Randomly cut springs in a harmonic chain of linked triangles: the zero-point energy

Atoms of mass 1 (A) and 3 (B) on the infinite chain of linked triangles (each triangle has a base AA and a tip B, and a link joins each base to the next) have one displacement x each. An A site (2/3 of all) has 1 tip bond, 1 base bond and 1 link bond, and a B site has 2 tip bonds. A bond costs ½K(x_i − x_j)², with K = 4 (tip), 12 (base) and 1 (link), and each site has a tether 8x². Independently, with probability 1/5, each tip bond is removed.
Bound the quantum ground-state energy per atom, e, with ħ = 1.

Bounds and ranges, including those in percent, are rounded outwards (lower ends down, upper ends up). Gaps and other percentages come from the printed bounds.

Let ξ = 1 or 0 be the factor on a tip bond's stiffness, so that ξ_k = ⟨ξᵏ⟩ = 0.8 for every k ≥ 1. With D the force-constant matrix in mass-weighted coordinates, e = ½ tr √D per atom. This is 2.343484 to 2.343485 if every ξ = 1, and 2.138933 to 2.138934 if every ξ = 0. It is jointly concave in the ξ's and, as a trace norm, jointly convex in their square roots. By Jensen's inequality, the uniform crystal with ξ = 0.8 gives e ≤ 2.3058, and that with ξ = 0.64 = ⟨√ξ⟩² gives e ≥ 2.2746. Raising one ξ lowers D^(−1/2), and with it the slope of e in any other, so e is also concave in the probability. Two pure domains thus give e ≥ 4/5 × 2.343484 + 1/5 × 2.138933 ≥ 2.3025.

At most μ₀ = 1 mode per atom can have ω > 0. The moments μ_k = tr Dᵏ per atom are sums over closed walks on the springs. Staying on one has the weight K(1/m_i + 1/m_j), and stepping to another at the same atom ±K/m (a tether is a spring with one end fixed). Using one tip bond j times brings a factor ξ_j:
μ₁ = 190/9 + (32/9)ξ₁ = 1078/45
μ₂ = 18004/27 + (4432/27)ξ₁ + (512/27)ξ₂ + (32/27)ξ₁² = 183164/225
μ₃ = 2002312/81 + (215024/27)ξ₁ + (35456/27)ξ₂ − (2944/27)ξ₁² + (8192/81)ξ₃ + (512/27)ξ₁ξ₂ = 65133704/2025
μ₄ = 236628304/243 + (96045440/243)ξ₁ + (2074688/27)ξ₂ − (608576/81)ξ₁² + (2269184/243)ξ₃ − (8704/9)ξ₁ξ₂ + (131072/243)ξ₄ + (32768/243)ξ₁ξ₃ + (5632/81)ξ₂² ≈ 1354056

Now 2e sums ω over the modes, and μ_k sums ω²ᵏ. By Hölder's inequality, e ≤ ½√(μ₀μ₁) ≤ 2.4473 and e ≥ ½√(μ₁³/μ₂) ≥ 2.0547. Polynomials that are nonnegative for ω ≥ 0 and have no odd power beyond ω, summed over the modes, do better:
(ω − 3)²(ω − 7)²(ω² + 20ω + 121) = ω⁶ − 137ω⁴ + 9223ω² − 42000ω + 53361 ≥ 0, so 84000e ≤ 53361μ₀ + 9223μ₁ − 137μ₂ + μ₃, or e ≤ 2.3208.
ω(ω − 4)²(ω − 7)²(149ω³ + 3278ω² + 25589ω + 74536) = 149ω⁸ − 20154ω⁶ + 987029ω⁴ − 25852400ω² + 58436224ω ≥ 0, so 116872448e ≥ 25852400μ₁ − 987029μ₂ + 20154μ₃ − 149μ₄, or e ≥ 2.2443.

Such polynomials with n double roots need the moments up to μ_2n, and the best roots are Gauss nodes. The moments are exact, from an expansion in the fluctuations of ξ with the listed number of terms.
n | μ_2n/μ_(2n−1) | terms | e ≥ | e ≤ | gap/upper bound | seconds from n − 1 to n
2 | 42.1 | 33 | 2.255 | 2.315 | 2.6% | 0.002
3 | 43.9 | 73 | 2.2992 | 2.3039 | 0.20% | 0.003
4 | 44.4 | 157 | 2.30312 | 2.30360 | 0.021% | 0.003
5 | 44.6 | 306 | 2.303470 | 2.303557 | 0.0038% | 0.005
6 | 44.6 | 573 | 2.303514 | 2.303550 | 0.0016% | 0.006
7 | 44.7 | 1070 | 2.303546 | 2.303549 | 0.00013% | 0.009
In all, 2.303546 ≤ e ≤ 2.303549.

The random mixture lies 0.042% to 0.043% above two pure domains. At other probabilities, with n = 15:
probability | μ₁ | μ₂ | e ≥ | e ≤ | excess over domains
0.1 | 1094/45 | 832.57 | 2.323577 | 2.323578 | 0.023% to 0.024%
0.25 | 214/9 | 21730/27 | 2.293488 | 2.293489 | 0.049% to 0.050%
0.5 | 206/9 | 2276/3 | 2.242730 | 2.242731 | 0.067% to 0.068%
0.75 | 22 | 2138/3 | 2.191212 | 2.191213 | 0.052% to 0.053%
0.9 | 322/15 | 685.14 | 2.159936 | 2.159937 | 0.025% to 0.026%